Temple's bound for BeLiHeH₃¹¹⁺ as a piece of the body-centred cubic lattice

Nuclei 1–6, of charges 4, 1, 3, 1, 1, 2, are fixed at (0,0,0), (1,1,1), (2,0,0), (2,0,2), (3,1,1) and (4,2,2), in units of 0.6/√3. An electron in ℝ³, at distances r₁, …, r₆ from them, has H = −½Δ − 4/r₁ − 1/r₂ − 3/r₃ − 1/r₄ − 1/r₅ − 2/r₆ in atomic units. We enclose its ground energy E from a trial function's mean ⟨H⟩ and variance σ².

Bounds are rounded outwards (lower ones down, upper ones up), and gaps come from the printed numbers. Each basis's ⟨H⟩ and Eckart's numerator are rounded up, and ρ and Eckart's denominator down.

The point group is C₁, and no two sites are equivalent. The distances, which the sums use unrounded, are
site | to 1 | to 2 | to 3 | to 4 | to 5 | to 6 | others' charge/distance, summed | ⟨H⟩ in its 1s orbital
1 | 0 | 0.6 | 0.693 | 0.980 | 1.15 | 1.70 | 9.07 | −17.0
2 | 0.6 | 0 | 0.6 | 0.6 | 0.693 | 1.15 | 16.5 | −9.60
3 | 0.693 | 0.6 | 0 | 0.693 | 0.6 | 1.2 | 12.2 | −16.1
4 | 0.980 | 0.6 | 0.693 | 0 | 0.6 | 0.980 | 13.8 | −9.14
5 | 1.15 | 0.693 | 0.6 | 0.6 | 0 | 0.6 | 14.9 | −9.24
6 | 1.70 | 1.15 | 1.2 | 0.980 | 0.6 | 0 | 8.41 | −9.91

If ρ is at most the next level, then ⟨(H−E)(H−ρ)⟩ ≥ 0, so E ≥ ⟨H⟩ − σ²/(ρ − ⟨H⟩) once ⟨H⟩ < ρ. Birman–Schwinger with N Sturmian shells on each of the 6 sites and a bounded tail certifies these floors under the first three levels:
N | lowest | second | third | time
2 | −22.9 | −18.8 | −14.9 | 30 ms
4 | −19.2 | −15.3 | −11.7 | 60 ms
6 | −18.6 | −14.7 | −11.4 | 0.2 s
8 | −18.45 | −14.46 | −11.33 | 1.5 s
So take ρ = −14.5.

As a first trial function u, add up
e^(−1.5r₁²) + 10e^(−12r₁²);
e^(−1.5r₂²) + 3e^(−12r₂²);
2e^(−1.5r₃²) + 7e^(−12r₃²);
e^(−12r₄²);
−e^(−1.5r₅²) + e^(−12r₅²).
With T = −½Δ and V = T − H, normalized u has ⟨T⟩ = 6.11, ⟨V⟩ = 23.51, ‖Tu‖² = 133.0, 2⟨Tu,Vu⟩ = 453.1 and ⟨V²⟩ = 696.0. So ⟨H⟩ is in [−17.40, −17.39] and σ² = ‖Hu‖² − ⟨H⟩² ≈ 133.0 − 453.1 + 696.0 − 302.5, from unrounded integrals, is at most 73.4, which gives E ≥ −17.40 − 73.4/2.89 ≥ −42.8.

Now give each site Gaussians with exponents 0.3×2.5ʲ, j = 0–31 for s, 1–10 for p, 1–6 for d and 2–4 for f; the interval integrals take 17 s. Temple uses the Ritz vector, and Lehmann's bound is Temple's maximized over the basis, which grows in j or in angular momentum, whichever gives the smaller σ². The split is the percentage of σ² within 0.03 of a site, from 0.03 to 0.3, and beyond 0.3 (uncertified).
basis | size | ⟨H⟩ | σ² ≤ | split | Temple | Lehmann | its gap/(−E)
s, j≤3 | 24 | −17.52 | 50.5 | 33/54/13 | −34.3 | −29.8 | 67%
s, j≤6 | 42 | −18.13 | 40.4 | 78/17/5 | −29.3 | −24.7 | 36%
s, j≤10 | 66 | −18.16 | 11.1 | 67/14/19 | −21.2 | −20.5 | 13%
s, j≤15 | 96 | −18.16 | 4.36 | 19/34/47 | −19.4 | −19.3 | 6.2%
sp, j≤15 | 276 | −18.335 | 0.992 | 78/10/12 | −18.60 | −18.55 | 1.2%
sp, j≤20 | 306 | −18.3354 | 0.299 | 27/34/39 | −18.414 | −18.404 | 0.37%
spd, j≤20 | 486 | −18.3395 | 0.0900 | 87/7/6 | −18.363 | −18.362 | 0.12%
spd, j≤25 | 516 | −18.33952 | 0.0212 | 43/29/28 | −18.3451 | −18.3440 | 0.024%
spdf, j≤25 | 642 | −18.33961 | 0.00933 | 86/7/7 | −18.3421 | −18.3420 | 0.013%
spdf, j≤31 | 678 | −18.339619 | 0.00192 | 35/32/33 | −18.34012 | −18.34002 | 0.0022%
In the last row Temple's bound is 0.00192/3.84 ≈ 0.00050 under ⟨H⟩, and beats the Sturmian floor −18.45.

Raising the top exponent from 2.7×10⁹ to 6.5×10¹¹ divides σ² by 4.9 and lifts Temple's bound by 0.0020, while the unrounded ⟨H⟩ moves by less than 10⁻⁹. A missing cusp costs variance in proportion to (charge × ψ)² at the site. The best ψ has |ψ| = 3.4 at {1}, |ψ| = 0.92 at {2}, |ψ| = 2.1 at {3}, |ψ| = 0.38 at {4}, |ψ| = 0.38 at {5} and |ψ| = 0.058 at {6}, which, counting every site, predicts shares of 82%, <1%, 18%, <1%, <1% and <1%; within 0.03 of the sites, the row spd, j≤20 has 82%, <1%, 17%, <1%, <1% and <1%. In the row s, j≤6, Lehmann's vector cuts Temple's error, measured from −18.339619, 1.7-fold although only 78% of it is the wanted state; 18% is the last row's second Ritz state, at −14.3.

Leaving out some of the 678 functions moves the two unrounded bounds as follows:
left out | ⟨H⟩ rises by | Lehmann falls by
j>10 | 9.6×10⁻⁵ | 1.2
exponents up to 0.75 | 5.8×10⁻⁶ | 3.8×10⁻⁵
p | 0.0049 | 0.099
d | 0.0022 | 0.027
f | 9.4×10⁻⁵ | 0.0021
those on {1} | 0.40 | 0.34
those on {2} | 0.0029 | 0.11
those on {3} | 0.085 | 0.20
those on {4} | 0.00043 | 0.015
those on {5} | 0.00052 | 0.012
those on {6} | 4.7×10⁻⁵ | 0.0011

The second level's floor from N = 2, −18.8, is under E itself and can't serve as ρ. With ρ = −15.3 from N = 4, Temple's last gap would be 0.00063 in place of 0.00050. Lehmann's method with two levels under ρ = −11.4 gives E ≥ −18.33985. Its floor for the second level, with the second Ritz value, puts that level in [−14.30606, −14.30571], which is [4.03355, 4.03414] above E. By Eckart's inequality, at most (⟨H⟩ − E)/(ρ − E) ≤ 0.00024/3.83 ≤ 6.3×10⁻⁵ of the last Ritz vector's squared norm lies outside the true state. Altogether −18.33985 ≤ E ≤ −18.339619.